The monomer–dimer gas on the stacked honeycomb lattice with two types of bond

The infinite stacked honeycomb lattice has sites A and B in each cell (r₁,r₂,r₃). With a bare letter meaning cell 0, the bonds of type 1 are the translates of A–B, A–B(−1,0,0) and A–B(0,−1,0); those of type 2 are the translates of A–A(0,0,1) and B–B(0,0,1). Dimers cover bonds, no two sharing a site, with activity 3z on type 1 and z on type 2, where z = 1. Bound the pressure p = lim (ln Z)/N per site.

Bounds are rounded outwards (lower ones down, upper ones up), and the gaps between them come from the printed numbers.

By Heilmann–Lieb the matching polynomial's roots are real, with squares x ≤ 4×10 = 40, as a path continues along bonds of total weight at most 10. So p is the mean of g(x) = ½ ln(1 + x), whose derivatives alternate in sign. By Godsil, ⟨xᵏ⟩ counts closed walks of length 2k on the tree of self-avoiding paths, each outward step weighted by its activity over z.

From any site, the paths of 1, 2, … steps weigh 11, 92, 776, 6428, 53336, and the closed walks of 2, 4, … steps 11, 11² + 3×3×8 + 2×10 = 213, 11³ + 2×11×92 + 3×3×8² + 2×10² + 776 = 4907, then 123361 and 3270051.
With three rings of 4 bonds per cell, of total weight 27, the mean first departs from that on the tree of all non-reversing paths at k = 4: 123469 − 8×27/2 = 123361.

For k = 0, 1, …, the moments mₖ = ⟨xᵏ⟩ begin 1, 11, 213, 4907, 123361, 3270051, 89827305, 2531529543. The means of (40 − x)xᵏ begin 29, 227, 3613, 72919, 1664389, 40974735.

A Gauss, Radau or Lobatto rule replaces the spectrum by a few weighted nodes with the same moments up to order K, fixing none, one or both ends of x's range as nodes. The others are the roots of a polynomial that is orthogonal under the weight which vanishes at those ends. The rule integrates a Hermite interpolant of g, whose remainder has one sign, so rules with a node at 0 give lower bounds and the others upper bounds.
K = 1: Lobatto gives (29/40) g(0) + (11/40) g(40), so p ≥ 0.510.
   Gauss gives g(11), so p ≤ 1.243.
K = 2: Radau gives (92/213) g(0) + (121/213) g(213/11), so p ≥ 0.856.
   Radau gives (841/933) g(227/29) + (92/933) g(40) ≈ 0.982 + 0.183, so p ≤ 1.165.
K = 3: Lobatto gives 0.3684 g(0) + 0.5922 g(3613/227) + 0.03936 g(40) ≈ 0 + 0.837 + 0.073, so p ≥ 0.910.
   Gauss, from the roots of 23x² − 641x + 2152, gives 0.6463 g(3.904) + 0.3537 g(23.97) ≈ 0.514 + 0.569, so p ≤ 1.083.
K = 4: Radau, from the roots of 2152x² − 77945x + 549311, gives 0.2736 g(0) + 0.48956 g(9.5827) + 0.2368 g(26.64) ≈ 0 + 0.577 + 0.393, so p ≥ 0.970.
   Radau, from the roots of 13312x² − 323625x + 874711, gives 0.5807 g(3.098) + 0.40305 g(21.213) + 0.01628 g(40) ≈ 0.4095 + 0.6249 + 0.0302, so p ≤ 1.065.
K = 5: Lobatto, from the roots of 874711x² − 28589989x + 174064224, gives 0.2468 g(0) + 0.4623 g(8.091) + 0.28408 g(24.594) + 0.006817 g(40) ≈ 0 + 0.5102 + 0.4605 + 0.0127, so p ≥ 0.983.
   Gauss, from the roots of 37573x³ − 1674159x² + 18321507x − 29311421, gives 0.4572 g(1.923) + 0.37524 g(14.332) + 0.1676 g(28.30) ≈ 0.2452 + 0.5122 + 0.2830, so p ≤ 1.041.

Gaps are relative to the last row's midpoint, p ≈ 1.02, and K = 9 is skipped.
K | p ≥ | p ≤ | gap/p
6 | 1.000 | 1.035 | 3.4%
7 | 1.004 | 1.027 | 2.3%
8 | 1.010 | 1.024 | 1.4%
10 | 1.0142 | 1.0197 | 0.54%
11 | 1.0148 | 1.0184 | 0.35%
These rules and 11 exact moments took 0.4 s. The Mayer series begins 11/2 − 213/4 + 4907/6 − 123361/8 ≈ −14650, with growing terms. Over a range of z, K = 8 gives:
z | p ≥ | p ≤
1/4 | 0.54719 | 0.54782
1/2 | 0.7641 | 0.7679
1 | 1.010 | 1.024
2 | 1.276 | 1.311
4 | 1.555 | 1.621
10 | 1.932 | 2.054

The covered share of the sites is ρ = ⟨zx/(1 + zx)⟩. Its derivatives in x alternate too, and the rules without the top node are Padé approximants. These are the first few.
ρ ≤ 11z/(1 + 11z) ≤ 0.9167
ρ ≥ 121z/(11 + 213z) ≥ 0.5401
ρ ≤ (253z + 2152z²)/(23 + 641z + 2152z²) ≤ 0.8541
ρ ≥ (23672z + 399019z²)/(2152 + 77945z + 549311z²) ≥ 0.6715
ρ ≤ (413303z + 10412700z² + 29311421z³)/(37573 + 1674159z + 18321507z² + 29311421z³) ≤ 0.8135
K = 11 gives 0.756 ≤ ρ ≤ 0.772. The Bethe approximation, which ignores rings, gives p ≈ 1.0160, and that is not excluded by the bounds.